A Delsarte–Yudin test of the harmonic frame {0, 1, 3, 7, 16, 21} modulo 24 as a ground state of 1/r⁶ on ℂP⁵

N = 24 pure states of a system with 6 levels act as classical particles. Unit vectors x and y have the distance r = √(1 − |⟨x,y⟩|²). The energy E sums 1/r⁶ over all 276 pairs, and E₀ is its minimum. The candidate is the states with amplitudes ω^(ja)/√6, where ω = exp(2πi/24), a runs over 0, 1, 3, 7, 16, 21, and j = 0, …, 23.

Bounds are rounded outwards (lower ones down, upper ones up). Unlike other decimals, differences from a bound (also as percentages) use its printed value, and shares of the slack are rounded so that they add up.

Among the a, the differences 1, 2, …, 12 modulo 24 occur 1, 1, 2, 2, 1, 2, 1, 1, 2, 1, 1, 0 times. So |Σ ω^(ja)|² = 7, 1, 4, 1, 7, 4, 7, 9, 4, 1, 7, 4 for j = 1, …, 12, and dividing by 36 gives the squared overlaps.

With t = |⟨x,y⟩|², a pair has f(t) = 1/(1 − t)³. The zonal polynomials of ℂP⁵ are P₁ = (6t − 1)/5, P₂ = (28t² − 14t + 1)/15, P₃ = (120t³ − 108t² + 24t − 1)/35, … Decimals are calculated from unrounded values, and then rounded.
t | partners n | f | P₁ | P₂ | P₃
1/36 | 6 | 46656/42875 | −1/6 | 41/972 | −23/1944
1/9 | 7 | 729/512 | −1/15 | −17/1215 | 121/8505
7/36 | 8 | 46656/24389 | 1/30 | −43/972 | 181/13608
1/4 | 2 | 64/27 | 1/10 | −1/20 | 1/280
So E/N = ½ Σ n f = 18.2703. The candidate's structure factors S_k = 1 + Σ n P_k are S₁ = 0, S₂ = 284/405, S₃ = 3238/2835, so it's a 1-design. Any configuration's S_k are sums of squares, and for h = Σ c_k P_k,
2E/N = 24c₀ − h(1) + Σ n (f − h) + Σ_(k≥1) c_k S_k.
A bound needs h ≤ f and c₁, c₂, … ≥ 0.

Interpolating f at its own 1/36, 1/36, 1/9, 1/9, 7/36, 7/36, 1/4, 1/4 gives Newton coefficients 46656/42875, 3.35783, 8.03839, 15.5313, 30.729, 55.5384, 103.849, 184.718, and h = 2.33878 + 13.3166 P₁ + 34.5212 P₂ + 52.6933 P₃ + 51.0849 P₄ + 31.493 P₅ + 11.4694 P₆ + 1.91544 P₇. It proves E₀/N ≥ −71.36, and misses the candidate by (c₂S₂ + c₃S₃ + c₄S₄ + c₅S₅ + c₆S₆ + c₇S₇)/2 ≈ 89.6.

With S₁ = 0 the 23 partners have the mean t = 3/23, so Jensen's inequality suggests a tangent there. At t = 3/23, f = 12167/8000 and f′ = 839523/160000, so the tangent is h = 109503/64000 + (279841/64000) P₁. The slack f − h = (529/160000)(t − 3/23)²(2907 − 4094t + 1587t²)/(1 − t)³ is nonnegative on [0, 1). Hence E₀/N ≥ (24c₀ − h(1))/2 = (24 × 109503/64000 − 12167/2000)/2, and
17.490 ≤ E₀/N ≤ 18.271.

These bounds differ by 0.781, which is 7.4% of the 10.5 saved over random positions. Of the slack, 40.7% comes from t = 1/36, 2.0% from t = 1/9, 28.8% from t = 7/36 and 28.5% from t = 1/4. The candidate is not a ground state: numerical descent reaches a verified E/N ≤ 17.511, which is below the candidate's E/N by 0.759, or 97% of the gap. So 17.490 ≤ E₀/N ≤ 17.511.